Hydrogen in a narrow cone with a Neumann wall: local-energy bounds

In atomic units, H = −½∇² − 1/r acts in the 3D continuum region r < 4, cos θ > √(3/5), with ∂ψ/∂r = 0 at r = 4 and ψ = 0 on the cone. Bound E, the lowest level with the angular factor 5cos³θ − 3cos θ, from both sides. Levels are counted within that sector.

Bounds are rounded outwards (lower ones down, upper ones up). Gaps come from the printed numbers.

The angular factor is an eigenfunction of the angular Laplacian with eigenvalue −12. Put r = 4x and write the radial function as r³ f(x). On 0 < x < 1,
  Hf = [−x f″ − 8f′ − 8f]/(32x).
The boundary condition is f′(1) = −3f(1). If f > 0 inside, E lies between the extremes of the local energy e = Hf/f (Barta). For e to stay finite, f needs f′(0) = −f(0) (the cusp).

Degree 2 allows:
  f = 5 − 5x + x²,
  f′ = −5 + 2x,
  f″ = 2,
  32x·Hf = 22x − 8x²,
  e = (11 − 4x)/(80 − 80x + 16x²).
Expand both polynomials in x^j(1 − x)^(2 − j):
j | numerator | denominator | ratio
0 | 11 | 80 | 0.138
1 | 18 | 80 | 0.225
2 | 7 | 16 | 0.438
The denominators are positive, so f has no other zero and e is a weighted mean of the ratios. Rows 0 and 2, rounded outwards, prove 0.137 ≤ E ≤ 0.438.

Degree 6 does better:
  f = 317 − 317x − 48x² + 126x³ − 11x⁴ − 22x⁵ + 6x⁶,
  f′ = −317 − 96x + 378x² − 44x³ − 110x⁴ + 36x⁵,
  f″ = −96 + 756x − 132x² − 440x³ + 180x⁴,
  32x·Hf = 3400x − 3396x² − 524x³ + 1408x⁴ − 292x⁵ − 48x⁶,
  e = (850 − 849x − 131x² + 352x³ − 73x⁴ − 12x⁵)/(2536 − 2536x − 384x² + 1008x³ − 88x⁴ − 176x⁵ + 48x⁶).
Expand both polynomials in x^j(1 − x)^(6 − j):
j | numerator | denominator | ratio
0 | 850 | 2536 | 0.33517
1 | 4251 | 12680 | 0.33525
2 | 8374 | 24976 | 0.33528
3 | 8338 | 24832 | 0.33578
4 | 4457 | 13312 | 0.33481
5 | 1229 | 3672 | 0.33469
6 | 137 | 408 | 0.33578
Rows 5 and 6, rounded outwards, prove 0.33469 ≤ E ≤ 0.33579. Subdivision sharpens that to 0.33507 ≤ E ≤ 0.33579, with e least near x = 0.81.

The next level in the sector is Δ ≈ 1.54 higher. Polynomials fitted to flatten e about a numerical solution's energy, checked exactly, give:
degree | lower | upper | gap/Δ | seconds
4 | 0.3329 | 0.3380 | 0.0033 | 0.006
6 | 0.335245 | 0.335281 | 2.3e-5 | 0.01
8 | 0.33526331 | 0.33526387 | 3.6e-7 | 0.01

At E ≈ 0.3353 the eigenfunction's series begins 1 − x − 0.152x² + 0.398x³ − 0.0354x⁴ − 0.0665x⁵, and f/317 begins 1 − x − 0.151x² + 0.397x³ − 0.0347x⁴ − 0.0694x⁵. The printed f of degree 6 has ⟨r⟩ ≈ 3.382, against 3.382 for the eigenfunction (both uncertified). Its bounds are 4.7e-4 Δ apart, while its mean energy is only 4.4e-9 Δ above E (from unrounded values).

The sector's lowest level of H + gr² is concave in g, with slope ⟨r²⟩. Local-energy bounds put it above 0.346933 at g = 0.001, above 0.323582 at g = −0.001 and below 0.335264 at g = 0. The two chords give 11.669 ≤ ⟨r²⟩ ≤ 11.682.